Using the spin of an open shell in a 2-RDM bound: 6 electrons in 6 orbitals of the triplet [CH]C([SiH3])Cl

The triplet C₂H₅ClSi (SMILES [CH]C([SiH3])Cl, with its heavy atoms numbered from the left). Bond lengths in Å: C1–C2 1.33; C2–Cl 2.12. We keep 6 electrons in 6 atom-centred combinations of ROHF/cc-pVDZ orbitals of the triplet, and freeze the other 42. They are 1 = sp(C1→C2), 2 = sp(C2→C1), 3 = p(C2→Cl), 4 = sp(Cl→C2), 5 = sp(C1), 6 = p(C1).

H = Σ h_pq E_pq + ½ Σ (pq|rs)(E_pq E_rs − δ_qr E_ps), where E_pq = a_p†a_q + b_p†b_q, and a and b annihilate up and down electrons. Our bounds are for this finite model, defined by these rounded integrals, with h_pq = h_qp, (pq|rs) = (qp|rs) = (rs|pq) and all others zero. Repulsion integrals under 4 were replaced by their mean field. All energies are in millihartree.
h11 = −2690, h22 = −2582, h33 = −2375, h44 = −1868, h55 = −2264, h66 = −2336, h12 = −673, h13 = −5, h14 = −21, h15 = −61, h16 = 44, h23 = −105, h24 = −21, h25 = 60, h26 = 30, h34 = −183, h35 = 10, h36 = 135, h45 = −7, h46 = 17, h56 = −6
(11|11) = 849, (11|22) = 561, (11|33) = 416, (11|44) = 226, (11|55) = 557, (11|66) = 611, (22|22) = 848, (22|33) = 645, (22|44) = 276, (22|55) = 375, (22|66) = 406, (33|33) = 680, (33|44) = 331, (33|55) = 306, (33|66) = 330, (44|44) = 577, (44|55) = 194, (44|66) = 208, (55|55) = 579, (55|66) = 508, (66|66) = 585
(12|12) = 16, (13|13) = 4, (15|15) = 52, (16|16) = 78, (23|23) = 75, (25|25) = 8, (26|26) = 4, (34|34) = 10, (36|36) = 5, (56|56) = 39
(11|12) = 29, (11|13) = −16, (11|14) = −7, (11|15) = −10, (11|23) = 5, (11|25) = −8, (11|26) = −4, (11|34) = −6, (11|46) = −4, (11|56) = 6, (22|12) = 21, (22|15) = −7, (22|23) = 7, (22|25) = −41, (22|26) = −7, (22|34) = −20, (33|13) = 9, (33|16) = −7, (33|23) = 29, (33|25) = −29, (33|26) = −6, (33|36) = 11, (33|46) = −4, (44|13) = 9, (44|16) = −17, (44|23) = 28, (44|24) = −4, (44|25) = −8, (44|26) = −7, (44|34) = 17, (44|46) = −6, (44|56) = −7, (55|13) = −10, (55|15) = 20, (55|25) = 17, (55|36) = 7, (55|56) = 5, (66|12) = 6, (66|13) = −11, (66|23) = 4, (66|25) = 8, (66|36) = 4, (66|56) = 7
(12|25) = −4, (12|36) = −6, (13|16) = −8, (16|23) = −23, (16|26) = 7, (16|34) = −4, (16|56) = 22, (23|24) = −8, (23|26) = −9, (23|34) = 8, (23|56) = −4, (26|56) = 4

How cheaply can we narrow the window on the energy E of the lowest triplet, and how much comes from its spin alone? The variational 2-RDM (two-electron reduced density matrix) lower bound, or bootstrap, is a semidefinite program. Its unknowns are the one- and two-body moments (expectation values), and it minimizes ⟨H⟩ under conditions that the true state meets. The moments that it finds, the minimizer, need not be those of any state. They can be taken real, and averaged over spin rotations. For an open shell, averaging over rotations makes the program smaller but the bound weaker. We start with the sum rules ⟨N⟩ = 6, ⟨E_pq N⟩ = 6⟨E_pq⟩ and ⟨S²⟩ = 2, and with ⟨O†O⟩ ≥ 0 for every O that removes two electrons (the P condition), adds two (Q) or moves one (G). Our plan from the start is to take the state with Sz = S in place of the average over rotations. In the first step we compare that with some cheap conditions, and then we set a target for the gap. At each later step we try further conditions, going on to larger ones, up to a limit, if none gains much. We shortlist them by their results, and from that list keep the cheapest that meets the target, or else the cheapest that gains at least half as much as the best.

For orbital 1, say, α1 = a1†a1, β1 = b1†b1, α1′ = 1 − α1, n1 = E11, q1 = n1 − 1, S1 is its spin, and s1 projects on single occupation. A configuration lists the number of electrons in each orbital. The upper bound comes from a trial state, here the lowest triplet eigenvector, at −9850.672. Its main configurations, with their weights rounded down, are 111111 25.3%, 110211 17.2%, 021111 10.2%, 201111 9.9%, 020211 8.1%, 200211 5.8%. Numbers are computed in floating point unless they are called proved. Proved bounds are rounded outwards. Unproved energies and gains can be off by 1 in their last digit, as we round them so that they add up. Working uses the printed numbers, an expectation value given without working uses the unrounded moments, and a 0 may be a small number rounded.

Step 1. P, Q and G give −9860.939, which leaves a gap of 10.267. We show a few of the moments, rounded, in units of 10⁻⁴. We mostly pick ones that differ a lot from the trial state's, or that a test below depends on.
moment | meaning | trial state | minimizer
S1·S5 | spin correlation of sp(C1→C2) and sp(C1) | 173 | 359
S1·S6 | spin correlation of sp(C1→C2) and p(C1) | 209 | 364
S2·S5 | spin correlation of sp(C2→C1) and sp(C1) | −177 | −355
S3·S4 | spin correlation of p(C2→Cl) and sp(Cl→C2) | −2999 | −3133
S3·S5 | spin correlation of p(C2→Cl) and sp(C1) | −219 | −98
S3·S6 | spin correlation of p(C2→Cl) and p(C1) | −1366 | −1512
E63 | an electron from p(C2→Cl) to p(C1) | −4822 | −4920
Against the trial state, the minimizer changes the terms of H that move no electrons by −12.89. Among the others, it saves most on moving an electron from p(C2→Cl) to p(C1) (−3.15), then a pair from sp(C2→C1) to p(C2→Cl) (−1.61).

In this step we search separately for inequalities that involve the total spin, and reserve up to two numbered tests for them, even if other kinds of test promise more. To find the other numbered tests, we scan thousands of simple inequalities at the minimizer, and pick a few that it breaks, favouring short ones with a large estimated gain.

(1) While sp(C1) holds one electron, the other orbitals have spin ½ or 3/2, to make 1 in all. Then S5·S = ½(S² + S5² − (S − S5)²) is 1 or −½. So S5·S ≤ s5.
⟨S5·S⟩ = ⟨¾ s5 + S1·S5 + S2·S5 + S3·S5 + S4·S5 + S5·S6⟩ = ¾(9915) + 359 + (−355) + (−98) + 811 + 1886 ≈ 10039
⟨s5 − S5·S⟩ = 9915 − 10039 = −124, which is impossible. The trial state gives 10.2.

(2) Let T = S3 + S4 + S6, the spin of p(C2→Cl), sp(Cl→C2) and p(C1), and R = S − T. They must couple to spin 1, so T·S = ½(S² + T² − R²) is 0 if T² = 0, and otherwise has these ranges: T² = ¾, −½ to 1; T² = 2, −1 to 2; T² = 15/4, −3/2 to 5/2. So 4 T² − 3 T·S ≥ 0.
⟨T²⟩ = ⟨¾ s3 + ¾ s4 + ¾ s6 + 2 S3·S4 + 2 S3·S6 + 2 S4·S6⟩ = ¾(5595) + ¾(5790) + ¾(8107) + 2(−3133) + 2(−1512) + 2(992) = 7313
⟨T·R⟩ = ⟨S1·S3 + S2·S3 + S3·S5 + S1·S4 + S2·S4 + S4·S5 + S1·S6 + S2·S6 + S5·S6⟩ = −137 + 140 + (−98) + 118 + (−112) + 811 + 364 + (−376) + 1886 = 2596
With T·S = T² + T·R, ⟨4 T² − 3 T·S⟩ = ⟨T² − 3 T·R⟩ = 7313 − 3(2596) = −475, which is impossible. The trial state gives 128. Mixing in 475/603 ≈ 79% of the trial state would repair it, so alone it can close at most that much of the gap.

(3) An odd number of electrons in p(C2→Cl), sp(Cl→C2) and p(C1) leaves a net spin. With Y = q3 + q4 + q6 and T = S3 + S4 + S6, Y + 2Tz is odd, so its square is at least 1, and averaging over rotations gives 3Y² + 4T² ≥ 3.
⟨Y²⟩ = ⟨3 − s3 − s4 − s6 + 2 q3q4 + 2 q3q6 + 2 q4q6⟩ = 30000 − 5595 − 5790 − 8107 + 2(−3371) + 2(−1027) + 2(−836) = 40
⟨T²⟩ = ⟨¾ s3 + ¾ s4 + ¾ s6 + 2 S3·S4 + 2 S3·S6 + 2 S4·S6⟩ = ¾(5595) + ¾(5790) + ¾(8107) + 2(−3133) + 2(−1512) + 2(992) = 7313
⟨3Y² + 4T² − 3⟩ = 3(40) + 4(7313) − 30000 = −628, which is impossible. The trial state gives 225.

Erdahl's T1 condition is ⟨O†O + OO†⟩ ≥ 0 for any sum O of products of three annihilators. The three-body terms cancel. T2 is like T1, but for products of a creator followed by two annihilators. Three sets in braces give the orbitals for each of O's three factors. Doublet or quartet limits O to that spin. We can ask that a few orbitals have a positive reduced density matrix, with only the electron numbers and spins that the other orbitals can complete. Its higher moments are new unknowns, shared with any other condition on those orbitals.
A condition's cost is its number of Lagrange multipliers: one for an equation or inequality, and r(r + 1)/2 for each spin block with r rows, which makes 2034 for P, Q and G. Its least eigenvalue is that of its matrix at the current minimizer, in the moments' units, with a row for each distinct product of operators. Its gain is the rise in the bound when we add it and solve again. A density matrix has a row for each allowed state. Higher moments are chosen to make the least eigenvalue as large as possible, even where kept conditions share them.
Instead of averaging over rotations, we can take the member |ψ⟩ of the multiplet with Sz = S. Its up and down moments are then separate unknowns, the sum rules say that N↑ − 4, N↓ − 2 and S₊ = Σ a_p†b_p annihilate it, and each block has one change in Sz instead of one spin.
To search for good orbitals for a type of condition, we estimate the gains of many choices, solve with up to three of the most promising, and list the best. Other candidates may just take the orbitals of a numbered test. In all we solve with 11 conditions, and list 8.
condition | cost | least eigenvalue | gain
(2) alone | 1 | – | 0.410
(1) alone | 1 | – | 0.760
(2) for every choice of orbitals | 20 | – | 0.410
density matrix of {3,4,6} | 103 | −6.2 | 1.630
quartet T1 | 210 | −39 | 1.641
T1 on {3,4}{3,5}{1,4,6} | 218 | −82 | 1.922
T2 on {1,2,5}†{3,4}{4,6} | 276 | −82 | 1.936
P, Q and G for Sz = S | 5772 | – | 8.571
Taking Sz = S gains most in this table, but we put a low cap on the others' cost. Adding all of T1 instead would gain 8.124 at a cost of 2695. As planned, we take Sz = S from now on, and the gap falls to 1.696. We set a target of 0.2.

Step 2. The unit is now 10⁻⁵.
moment | meaning | trial state | minimizer
s4 | sp(Cl→C2) singly occupied | 55841 | 56216
α1 − β1 | spin density of sp(C1→C2) | 4271 | 4905
α2 − β2 | spin density of sp(C2→C1) | −3520 | −4131
S2·S5 | spin correlation of sp(C2→C1) and sp(C1) | −1769 | −2185
E32² | a pair from sp(C2→C1) to p(C2→Cl) | −991 | −1477

The negative eigenvalues of the whole T1 matrix, over spin orbitals, add up to −2924 in those units, with most weight on products of the orbitals 126 (7%), 123 (6%), 134 (5%) and 246 (4%). Those of T2 add up to −12990, led by 3†12 (3%), 4†12 (2%), 2†12 (2%) and 2†34 (2%).

(4) This tests the amplitude for moving an electron from sp(Cl→C2) to p(C1) with the T1 operators u = b3a4b4 and v = b3a4b6, writing (u,v) for ⟨u†v + vu†⟩.
(u,u) = ⟨β3α4β4 + β3′α4′β4′⟩ = ⟨1 − β3 − α4 − β4 + β3α4 + β3β4 + α4β4⟩ = 100000 − 40296 − 82393 − 53029 + 36534 + 11 + 39603 = 430
(v,v) = ⟨β3α4β6 + β3′α4′β6′⟩ = ⟨1 − β3 − α4 − β6 + β3α4 + β3β6 + α4β6⟩ = 100000 − 40296 − 82393 − 6711 + 36534 + 46 + 6224 = 13404
(u,v) = ⟨−b6†b4 + b6†b4β3 + b6†b4α4⟩ = −(−17439) + 16 + (−14970) = 2485
For O = 11u − 2v, (O,O) = 121(430) + 4(13404) − 44(2485) = −3694, which is impossible. The trial state gives 3579. So alone it can close at most 3694/7273 ≈ 51% of the gap.

T2′ extends T2 by letting each of its two squares add its own single annihilators, on any of the same orbitals, to O. Braces limit O to some orbitals. Spin-resolved P, Q and G count only the part of O|ψ⟩ whose spin equals its Sz = M ≥ 0. With O′ = [S₊, O] and O″ = [S₊, O′], its squared norm is ⟨O†O⟩ − ⟨O′†O′⟩/(2M + 2) + ⟨O″†O″⟩/(2(2M + 2)(2M + 3)).
We solve with 18 conditions, and list 12. From a long list like this one we also drop some at random, but never the best of all.
condition | cost | least eigenvalue | gain
(4) alone | 1 | – | 0.016
T1 on {3,4,6} | 92 | −46 | 0.023
density matrices of {1,2,5}, {1,2,6} and {3,4,6} | 615 | – | 0.256
T1 on {1,2,3,4} | 620 | −67 | 0.183
T2′ on {3,4,6}†{1,2}{1,2} | 662 | −39 | 0.021
T1 on {4}{1,2,3,4}{1,2,3,6} | 692 | −94 | 0.203
density matrices of {1,2,5}, {1,2,6}, {2,3,4} and {3,4,6} | 820 | – | 0.342
spin-resolved P | 906 | −42 | 0.058
spin-resolved Q | 906 | −47 | 0.045
T2 on {1,4,5,6}†{1,2}{2,4} | 1796 | −63 | 0.064
T1 on {1,3}{1,2,4,6}{2,3,4,6} | 1812 | −110 | 0.657
spin-resolved G | 3960 | −126 | 0.277
We keep the density matrices of {1,2,5}, {1,2,6}, {2,3,4} and {3,4,6}, and the gap falls to 1.354.

Step 3. The unit is now 10⁻⁴.
moment | meaning | trial state | minimizer
α1 − β1 | spin density of sp(C1→C2) | 427 | 485
α2 − β2 | spin density of sp(C2→C1) | −352 | −407
S1·S5 | spin correlation of sp(C1→C2) and sp(C1) | 173 | 212
S2·S5 | spin correlation of sp(C2→C1) and sp(C1) | −177 | −221
E32² | a pair from sp(C2→C1) to p(C2→Cl) | −99 | −140

The negative eigenvalues of T1 add up to −237, led by 123 (6%), 134 (5%), 126 (5%) and 246 (4%).

We solve with 9 conditions, and list 7.
condition | cost | least eigenvalue | gain
density matrix of {1,2,3} | 205 | – | 0.222
density matrices of all pairs | 390 | – | 0.000
density matrices of {1,2,3}, {1,2,4}, {1,3,4} and {1,3,5} | 820 | – | 0.261
spin-resolved P | 906 | −2.3 | 0.033
spin-resolved Q | 906 | −1.9 | 0.013
T1 on {1,3}{1,2,4,6}{2,3,4,6} | 1812 | −9.4 | 0.452
spin-resolved G | 3960 | −9.9 | 0.230
We keep the density matrices of {1,2,3}, {1,2,4}, {1,3,4} and {1,3,5}, and the gap falls to 1.093.

Step 4.
moment | meaning | trial state | minimizer
α1 − β1 | spin density of sp(C1→C2) | 427 | 477
α2 − β2 | spin density of sp(C2→C1) | −352 | −398
S1·S5 | spin correlation of sp(C1→C2) and sp(C1) | 173 | 204
S2·S5 | spin correlation of sp(C2→C1) and sp(C1) | −177 | −212
E63 | an electron from p(C2→Cl) to p(C1) | −4822 | −4833
Against the trial state, the minimizer changes the terms of H that move no electrons by −1.91. Among the others, it saves most on moving an electron from p(C2→Cl) to p(C1) (−0.38), then an electron from sp(C2→C1) to p(C2→Cl) (−0.22), then an electron from sp(C2→C1) to sp(Cl→C2) (−0.15).

The negative eigenvalues of T1 add up to −201, led by 123 (5%), 134 (5%), 234 (5%) and 246 (4%). Those of T2 add up to −912, led by 2†34 (2%), 6†13 (2%), 3†26 (2%) and 2†12 (2%).

We solve with 16 conditions, and list 10.
condition | cost | least eigenvalue | gain
density matrix of {1,3,6} | 205 | – | 0.046
T1 on {3}{3,4,6}{1,2,4,6} | 492 | −2.9 | 0.025
density matrices of {1,3,6}, {1,4,5}, {1,4,6} and {1,5,6} | 820 | – | 0.058
spin-resolved P | 906 | −1.7 | 0.015
spin-resolved Q | 906 | −1.0 | 0.009
T2′ on {1,2}†{3,4,6}{3,4,6} | 1232 | −4.8 | 0.020
T1 on {1,3}{1,2,4,6}{2,3,4,6} | 1812 | −8.5 | 0.272
T1 on {1,2,3,4,6} | 2660 | −9.2 | 0.418
T2 on {1,2,3,4,6}†{3,4,6}{3,4,6} | 3900 | −5.8 | 0.068
spin-resolved G | 3960 | −4.3 | 0.172
We keep T1 on {1,3}{1,2,4,6}{2,3,4,6}, and the gap falls to 0.821.

Step 5.
moment | meaning | trial state | minimizer
α1 − β1 | spin density of sp(C1→C2) | 427 | 460
α2 − β2 | spin density of sp(C2→C1) | −352 | −383
S1·S5 | spin correlation of sp(C1→C2) and sp(C1) | 173 | 197
S2·S5 | spin correlation of sp(C2→C1) and sp(C1) | −177 | −205
E63 | an electron from p(C2→Cl) to p(C1) | −4822 | −4833

The negative eigenvalues of T1 add up to −127, led by 123 (6%), 126 (5%), 246 (4%) and 456 (4%). Those of T2 add up to −584, led by 6†13 (2%), 6†12 (2%), 2†12 (2%) and 3†26 (2%).

We solve with 11 conditions, and list 9.
condition | cost | least eigenvalue | gain
density matrix of {1,3,6} | 205 | – | 0.013
density matrices of {1,3,6}, {1,4,5}, {1,4,6} and {1,5,6} | 820 | – | 0.023
spin-resolved Q | 906 | −0.81 | 0.005
spin-resolved P | 906 | −1.1 | 0.008
T1 on {1,2,3,4,6} | 2660 | −3.2 | 0.146
T1 on {1,2,3,5,6} | 2660 | −3.6 | 0.193
spin-resolved G | 3960 | −3.6 | 0.112
all of T1 | 8610 | −6.7 | 0.641
T2 on {1,2,3,4}†{1,4,6}{2,3,6} | 11156 | −2.8 | 0.041
We keep all of T1, and the gap falls to 0.180.

That meets the target. All three spin-resolved conditions, in place of our additions, would leave 1.369. Leaving out each addition in turn would lose 0.001, 0.001, 0.000 and 0.641. So T1 on {1,3}{1,2,4,6}{2,3,4,6}, the costliest that the target can spare, could now be dropped, which would save 1812 and leave a gap of 0.180. For comparison, P, Q and G for Sz = S would leave 0.181 with all of T1 at a cost of 8610, or 0.017 with all of T2′ at a cost of 109632.

For the conditions that we kept, the Lagrange multipliers write H as a constant plus terms with nonnegative expectation values (a sum-of-squares certificate, too long to print). Rounding them and the trial state, checking in exact arithmetic and rounding the result outwards proves −9850.853 ≤ E ≤ −9850.672.
Evaluating the certificate in the trial state shows where the remaining gap is, rounded so as to add up: 0.006 in P, 0.006 in Q, 0.105 in G, 0.002 in the density matrices of {1,2,5}, {1,2,6}, {2,3,4} and {3,4,6} and 0.061 in all of T1. The other conditions have under 0.001 each.